Charge transfer with three strictly correlated electrons on 6 sites of a honeycomb lattice

A finite lattice model has three electrons, at most one per site. Along two unit vectors at 60°, the sites are A (2,0), B (0,1), C (1,1), D (3,1), E (1,2), F (2,2):

     A
  B C   D
     E F

The Coulomb pair energy 120/r is rounded to w = 120, 69, 60, 45, 40 at squared distances r² = 1, 3, 4, 7, 9. For 0 ≤ x ≤ 0.8 the mean occupations are ρ = A 0.55, B 0.25, C 0.2 + x, D 1 − x, E 0.4, F 0.6. A plan is a mixture of configurations (lists of occupied sites) with these means, and V(x) is the least mean repulsion of any plan.

The pair energies are
   B   C  D   E   F
A 69 120 69  69  60
B    120 40  69  45
C        60 120  69
D            69 120
E               120

Lower bounds. For a potential u on the sites, let c be the least of repulsion minus summed u over the 20 configurations. Averaging over a plan gives V(x) ≥ c + Σ u_i ρ_i(x), a line of slope u_C − u_D. Each u below is optimal at the stated x, and a configuration that attains c is in brackets.
1. At x = 0, u = (44, 0, 44, 75, 29, 71) has c = 178 − 119 = 59 (ABD) and Σuρ = 162.2 − 31x, so V ≥ 221.2 − 31x.
2. At x = 0.8, u = (60, 45, 147, 0, 120, 60) has c = 207 − 225 = −18 (ABE) and Σuρ = 157.65 + 147x, so V ≥ 139.65 + 147x.
3. Lines 1 and 2 cross at x ≈ 0.46, where u = (33, 0, 75, 33, 33, 33) has c = 174 − 66 = 108 (ABF) and Σuρ = 99.15 + 42x, so V ≥ 207.15 + 42x.
4. Lines 1 and 3 cross at x ≈ 0.19, where u = (29, 0, 44, 60, 29, 56) has c = 178 − 89 = 89 (ABD) and Σuρ = 129.95 − 16x, so V ≥ 218.95 − 16x.
5. Lines 2 and 3 cross at x ≈ 0.64, where u = (33, 18, 93, 0, 66, 33) has c = 207 − 117 = 90 (ABE) and Σuρ = 87.45 + 93x, so V ≥ 177.45 + 93x.
6. Lines 3 and 4 cross at x ≈ 0.20, where u = (29, 0, 71, 33, 29, 29) has c = 178 − 62 = 116 (ABD) and Σuρ = 92.15 + 38x, so V ≥ 208.15 + 38x.
7. Lines 3 and 5 cross at x ≈ 0.58, where u = (15, 0, 75, 15, 29, 29) has c = 174 − 44 = 130 (ABF) and Σuρ = 67.25 + 60x, so V ≥ 197.25 + 60x.

Upper bounds. At both ends, and wherever the highest line changes, a plan attains it:
x = 0: 0.4 ADE + 0.25 BDF + 0.2 CDF + 0.15 ADF costs 0.4·207 + 0.25·205 + 0.2·249 + 0.15·249 = 221.2.
Lines 1 and 4, x = 2.25/15 = 0.15: 0.4 ADE + 0.35 CDF + 0.15 ABF + 0.1 BDF costs 0.4·207 + 0.35·249 + 0.15·174 + 0.1·205 = 216.55.
Lines 4 and 6, x = 10.8/54 = 0.2: 0.4 CDF + 0.35 ADE + 0.2 ABF + 0.05 BDE costs 0.4·249 + 0.35·207 + 0.2·174 + 0.05·178 = 215.75.
Lines 6 and 3, x = 1/4 = 0.25: 0.35 CDF + 0.3 ADE + 0.25 ABF + 0.1 CDE costs 0.35·249 + 0.3·207 + 0.25·174 + 0.1·249 = 217.65.
Lines 3 and 7, x = 9.9/18 = 0.55: 0.4 CDE + 0.3 ACF + 0.25 ABF + 0.05 CDF costs 0.4·249 + 0.3·249 + 0.25·174 + 0.05·249 = 230.25.
Lines 7 and 5, x = 19.8/33 = 0.6: 0.4 CDE + 0.35 ACF + 0.2 ABF + 0.05 BCF costs 0.4·249 + 0.35·249 + 0.2·174 + 0.05·234 = 233.25.
Lines 5 and 2, x = 37.8/54 = 0.7: 0.45 ACF + 0.3 CDE + 0.15 BCF + 0.1 ABE costs 0.45·249 + 0.3·249 + 0.15·234 + 0.1·207 = 242.55.
x = 0.8: 0.35 ACF + 0.25 BCF + 0.2 ACE + 0.2 CDE costs 0.35·249 + 0.25·234 + 0.2·309 + 0.2·249 = 257.25.
Mixing neighbouring plans attains it in between, so V is exact throughout. Its greatest sag below its end-to-end chord is 15.73, and relative to that the largest gap was 123% with 2 lines, 20% with 3 or 4 and 3.7% with 5 or 6.

At a kink two potentials are optimal, so their difference stops a combination of counts n from fluctuating:
x | slope | in every optimal plan
0.15 | −31 → −16 | n(BCE) = 1
0.2 | −16 → 38 | n(C) − n(DF) = −1
0.25 | 38 → 42 | n(BD) = 1
0.55 | 42 → 60 | 9n(BC) + 7n(EF) = 16
0.6 | 60 → 93 | 19n(E) − 14n(F) − 33n(D) = −14, and also n(DF) = 1
0.7 | 93 → 147 | n(CE) − n(D) = 1
For any bias b between −16 and 38, V(x) − bx is least at x = 0.2.